Rydberg blockade on a 35-site patch of the square lattice, at detuning Δ = 3

35 atoms sit on a square grid of spacing 1 (dots are empty):
  .  .  1  2  3  4  5  .  .
  .  6  7  8  9 10 11 12  .
  . 13 14 15 16 17 18 19  .
  . 20 21 22 23 24 25 26  .
 27 28 29 30 31 32 33 34 35
A radius of 2.1 blockades 148 pairs. No such pair may be doubly excited. In units of half the Rabi frequency, H = −Σ σˣᵢ − Δk on the allowed configurations, where k counts excited atoms and Δ = 3. Bound the lowest energy E₀.

Bounds, including those on Hψ/ψ, ⟨k⟩ and the cliques' levels, are rounded outwards (lower ones down, upper ones up) unless marked ≈. Widths come from the printed bounds.

Keeping the blockade only inside the cliques {1,6,7,8,14}, {2,3,4,9}, {5,10,11,12,18}, {13,15,21}, {16,22,23,24,31}, {17,19,25}, {20,27,28,29}, {26,33,34,35}, {30,32} enlarges the space, which can only lower the energy. Each clique is then a superatom whose drive grows as √size, with lowest level −(3 + √(9 + 4×5))/2 > −4.193, −(3 + √(9 + 4×4))/2 = −4, −(3 + √(9 + 4×3))/2 > −3.792 and −(3 + √(9 + 4×2))/2 > −3.562, so E₀ ≥ −3×4.193 − 3×4 − 2×3.792 − 3.562 = −35.725.

Off-diagonal elements are ≤ 0, so E₀ ≥ min Hψ/ψ for any ψ > 0 (Barta). The N(k) configurations with k excitations leave at most F(k) atoms free to be excited. Take ψ = 1.02ᵏ. Then Hψ/ψ (last column) is lowest for an excited set that leaves the most free:
k | N | such a set | its free atoms | F | −k/1.02 − 3k − 1.02F ≥
0 | 1 | {} | {1…35} | 35 | −35.7
1 | 35 | {27} | {1…19,21…26,30…35} | 31 | −35.61
2 | 447 | {27,35} | {1…19,21…25,30,31,32} | 27 | −35.51
3 | 2655 | {1,13,27} | {4,5,9,10,11,12,16,17,18,19,22…26,30…35} | 21 | −33.37
4 | 7779 | {1,13,27,35} | {4,5,9,10,11,12,16,17,18,19,22,23,24,25,30,31,32} | 17 | −33.27
5 | 11,090 | {1,13,27,30,35} | {4,5,9,10,11,12,16,17,18,19,24,25} | 12 | −32.15
6 | 7169 | {1,4,12,13,27,35} | {16,22,23,24,25,30,31,32} | 8 | −32.05
7 | 1852 | {1,5,9,13,19,27,35} | {22,24,30,31,32} | 5 | −32.97
8 | 162 | {1,4,12,13,16,25,27,30} | {35} | 1 | −32.87
9 | 4 | {1,4,12,13,16,25,27,30,35} | {} | 0 | −35.83
So this ψ gives E₀ ≥ −35.83. From above, ψ = 11.6ᵏ weights the rows by N×134.56ᵏ, mostly k = 7 (1.9%), k = 8 (22.7%) and k = 9 (75.3%). The unrounded weights give ⟨k⟩ ≥ 8.733, so E₀ ≤ −(3 + 2/11.6)⟨k⟩ ≤ −27.70.

Now let ψ be any function of k. Barta gives E₀ ≥ −32.76 if every ratio r(k) = ψ(k+1)/ψ(k) has F(k)r(k) ≤ 32.76 − 3k − k/r(k−1). Rounding each down:
  r(0) = 32.76/35 → 0.936
  r(1) = (32.76 − 3 − 1/0.936)/31 → 0.925
  r(2) = (32.76 − 6 − 2/0.925)/27 → 0.911
  r(3) = (32.76 − 9 − 3/0.911)/21 → 0.974
  r(4) = (32.76 − 12 − 4/0.974)/17 → 0.979
  r(5) = (32.76 − 15 − 5/0.979)/12 → 1.054
  r(6) = (32.76 − 18 − 6/1.054)/8 → 1.133
  r(7) = (32.76 − 21 − 7/1.133)/5 → 1.116
  r(8) = (32.76 − 24 − 8/1.116)/1 → 1.591
and finally 32.76 − 27 − 9/1.591 ≈ 0.10 ≥ 0. This is a tridiagonal eigenproblem with squared off-diagonals (k+1)F(k) = 35, 62, 81, 84, 85, 72, 56, 40, 9. Rayleigh's upper bound replaces F(k) by its mean (k+1)N(k+1)/N(k), giving 35, 2²×447/35 ≈ 51.1, 3²×2655/447 ≈ 53.5, 4²×7779/2655 ≈ 46.9, 5²×11090/7779 ≈ 35.6, 6²×7169/11090 ≈ 23.3, 7²×1852/7169 ≈ 12.7, 8²×162/1852 ≈ 5.60, 9²×4/162 ≈ 2.00.

Barta's and Rayleigh's bounds, each optimized separately, with parameters counted after symmetry and widths relative to the 2.8133 that driving provably gains below −27:
  ψ(k), from the two tridiagonal eigenvalues (9 parameters): [−32.7506, −27.7555], 178%
  a factor per excited atom (20 parameters, 0.4 s): [−33.1885, −29.7837], 121%
  × a function of k (28 parameters, 0.6 s): [−31.2625, −29.7858], 52%
  × a factor per free atom (47 parameters, 2 s): [−30.1323, −29.8123], 11%
  eigenvector (all 31,194 configurations, 0.1 s): [−29.8134, −29.8133]

With 47 parameters, the ψ found by minimizing ⟨H⟩ has min Hψ/ψ ≈ −47.39, while Barta's best ψ has ⟨H⟩ ≈ −28.84.

Eigenvectors also give E₀ ≥ −27.7932 at Δ = 2.75 and −31.866 at 3.25. By concavity in Δ, the ground state's ⟨k⟩ lies between 4(29.8133 − 27.7932) = 8.0804 and 4(31.866 − 29.8133) = 8.2108. So a measurement finds one of the 4 maximum independent sets with probability ≥ ⟨k⟩ − 8 ≥ 0.0804 (numerically 0.42).